Four protons and five neutrons in the 0g9/2 shell with a delta force: bounds on the lowest I = 1/2, T = 1/2 level

Four protons and five neutrons occupy one j = 9/2 orbit, a finite basis of 20 states, as in the simplest model of ⁸⁹Ru on a ⁸⁰Zr core. In MeV,
H = −2 n₀ − 2.06 n₁ − 0.48 n₂ − 0.9 n₃ − 0.25 n₄ − 0.73 n₅ − 0.15 n₆ − 0.8 n₇ − 0.08 n₈ − 1.45 n₉,
where n_J counts the pairs of angular momentum J = 0, …, 9 (isospin 1 for even J, 0 for odd). The pair energies are those of an attractive contact force whose spin-triplet strength is 2 times its singlet strength, scaled and rounded. Bound E, the lowest of the 30 levels with total spin I = 1/2 and isospin T = 1/2.

Bounds are rounded outwards (lower ones down, upper ones up), and the certificate's collected terms down. Gaps and percentages come from the printed numbers.

⟨H⟩ depends only on the mean n_J ≥ 0, so minimizing it under any conditions that every state obeys bounds E from below. There are 9·8/2 = 36 pairs, so E ≥ 36·(−2.06) = −74.16. Written as a sum over pairs, T² fixes Y = n₀ + n₂ + n₄ + n₆ + n₈ at T(T + 1)/2 + 3·9·7/8 = 24. Likewise I² fixes X = 2 n₁ + 6 n₂ + 12 n₃ + 20 n₄ + 30 n₅ + 42 n₆ + 56 n₇ + 72 n₈ + 90 n₉ at I(I + 1) + 9·7·j(j + 1) = 3/4 + 6237/4 = 1560. These sum rules give −52.60, at n₀ = 52/3, n₈ = 20/3 and n₉ = 12.

The square of the rank-k multipole operator (k = 2, …, 9) can't be negative. Recoupled into pairs, it is G_k = 9 + 2 Σ R_k(J) n_J ≥ 0, with R_k(J) = −10(−1)^J{9/2 9/2 J; 9/2 9/2 k} (a 6j symbol). The isovector one (k ≥ 1) is G′_k = 27 + 2 (Σ_(J even) − 3 Σ_(J odd)) R_k(J) n_J ≥ 0. The SO(5) quasi-spin Casimir gives n₀ = [(9 − v)(17 − v)/4 + t(t + 1) − 3/4]/10 at seniority v and reduced isospin t. State counting allows (v, t) = (3, 1/2), (5, 5/2), (5, 3/2), (5, 1/2) and (7, 3/2), with n₀ = 21/10, 2, 3/2, 6/5 and 4/5, and two more, down to 0, so n₀ ≤ 21/10.

Of these 18 inequalities the minimum violates ten. Each step imposes the violated one that raises the bound most. Only the closest runners-up are named, and bounds come from the unrounded minima.
1. Imposing n₀ ≤ 21/10 gives E ≥ −30.92, at n₀ = 21/10, n₁ = 12, n₂ = 34/55 and n₈ ≈ 21.28. In its place, G₅ (which was −28) would give −37.15, G₇ (which was −26) would give −40.05 and G₉ (which was −26) would give −41.68.
2. G₃ = 9 − (6006 n₀ + 4550 n₁ + 2093 n₂ − 555 n₃ − 2429 n₄ − 2709 n₅ − 1120 n₆ + 1568 n₇ + 2940 n₈ − 1764 n₉)/3003 is −34.6 there. Imposing G₃ ≥ 0 gives E ≥ −29.56, at n₀ = 21/10, n₂ ≈ 14.80, n₆ ≈ 4.01, n₈ ≈ 3.10 and n₉ = 12. In its place, G′₉ (which was −37) would give −30.11, G′₂ (which was −39) would give −30.22 and G′₄ (which was −30) would give −30.35.
3. G′₁ = 27 − (198 n₀ − 570 n₁ + 174 n₂ − 450 n₃ + 118 n₄ − 234 n₅ + 30 n₆ + 78 n₇ − 90 n₈ + 486 n₉)/99 is −60.5 there. Imposing G′₁ ≥ 0 gives E ≥ −28.92, at n₀ = 21/10, n₁ ≈ 4.25, n₂ ≈ 5.21, n₆ ≈ 12.63, n₈ ≈ 4.07 and n₉ ≈ 7.75. In its place, G₉ (which was −11) would give −29.13.
4. G′₂ = 27 + (66 n₀ − 174 n₁ + 43 n₂ − 69 n₃ + n₄ + 57 n₅ − 32 n₆ + 96 n₇ − 12 n₈ − 108 n₉)/33 is −23.5 there. Imposing G′₂ ≥ 0 gives E ≥ −26.87, at n₀ = 21/10, n₁ ≈ 2.84, n₂ ≈ 5.00, n₄ ≈ 7.55, n₅ ≈ 2.08, n₈ ≈ 9.35 and n₉ ≈ 7.08. In its place, G′₉ (which was −4.0) would give −27.97.
Now all 18 hold. For a certificate, subtract the conditions with rounded multipliers, collect terms, and give all 36 pairs the lowest coefficient:
H ≥ H − 1.33 (21/10 − n₀) − 0.1701 G₃ − 0.06337 G′₁ − 0.1318 G′₂ − 1.02 (Y − 24) − 0.007555 (X − 1560)
≥ 26.6723 − 1.4867 n₀ − 1.4873 n₁ − 1.4872 n₂ − 1.0346 n₃ − 1.4872 n₄ − 1.4876 n₅ − 1.4038 n₆ − 1.4678 n₇ − 1.4872 n₈ − 1.4875 n₉
≥ 26.6723 − 36·1.4876 ≥ −26.89. The unrounded certificate, which isn't printed, proves the stronger −26.87.
Leaving out one group at a time, the linear program falls to −29.13 without the G′_k, to −27.93 without seniority and to −27.16 without the odd-rank G_k, and can spare the even-rank G_k.

Trial states in this sector bound E from above. One of greatest G₂, with n_J ≈ 1.29, 1.02, 4.19, 2.09, 6.55, 1.65, 4.04, 1.93, 7.93, 5.32, gives E ≤ −21.89. The best I = 1/2, T = 1/2 vector in 3,067 determinants (0.4 s), with n_J ≈ 1.73, 1.21, 3.70, 1.41, 5.57, 1.79, 6.07, 2.46, 6.92, 5.14, gives E ≤ −22.57. The best vector's excess of 4.32 MeV over −26.89 comes from the certificate's terms (multiplier times value in the unrounded state), led by 0.1318·11.2 for G′₂ (34%), 0.1701·4.73 for G₃ (19%), 0.453·1.41 for n₃ (15%), 0.0838·6.07 for n₆ (12%) and 1.33·0.367 for (21/10 − n₀) (11%).

For O of the form a†a†a† (T1) or a†a†a (T2), the three-body terms of O†O + OO† ≥ 0 cancel, which leaves 49 matrix conditions on the n_J, of size ≤ 10. Step 4 violates 33, above all T2 at rank 3/2 and isospin 1/2. That one implies −33 n₀ − 35 n₁ − 5 n₂ + 41 n₃ + 23 n₄ + 24 n₅ + 66 n₆ + 11 n₇ − 54 n₈ + 31 n₉ ≥ 0, where step 4 has −256, and this cut alone gives −26.56. With all 49, a minimum (uncertified) has n_J ≈ 2.10, 2.07, 4.32, 0.99, 4.97, 1.44, 4.89, 1.81, 7.72, 5.70.
conditions | E ≥ | gap | time
sum rules | −52.60 | 724% | <1 ms
linear program | −26.87 | 104% | 4 ms
+ T1 | −26.04 | 84% | 20 ms
+ T2 | −24.78 | 53% | 60 ms
Gaps to the upper bound are shares of the 4.15 MeV of binding below −18.42, the mean energy of all T = 1/2 states. So −24.78 ≤ E ≤ −22.57 MeV, with the lower bound from the T2 row, whose own certificate isn't printed.

For 9 nucleons and I = 1/2, each isospin has its own value of Y, and so its own two lower bounds and upper bound:
T | levels | linear program | + T1, T2 | E ≤
1/2 | 30 | −26.87 | −24.78 | −22.57
3/2 | 23 | −24.94 | −22.65 | −19.99
5/2 | 8 | −21.47 | −18.98 | −16.78
7/2 | 1 | −15.13 | −13.39 | −12.09
The best trial state has T = 1/2, but these figures don't exclude T = 3/2 as the lowest.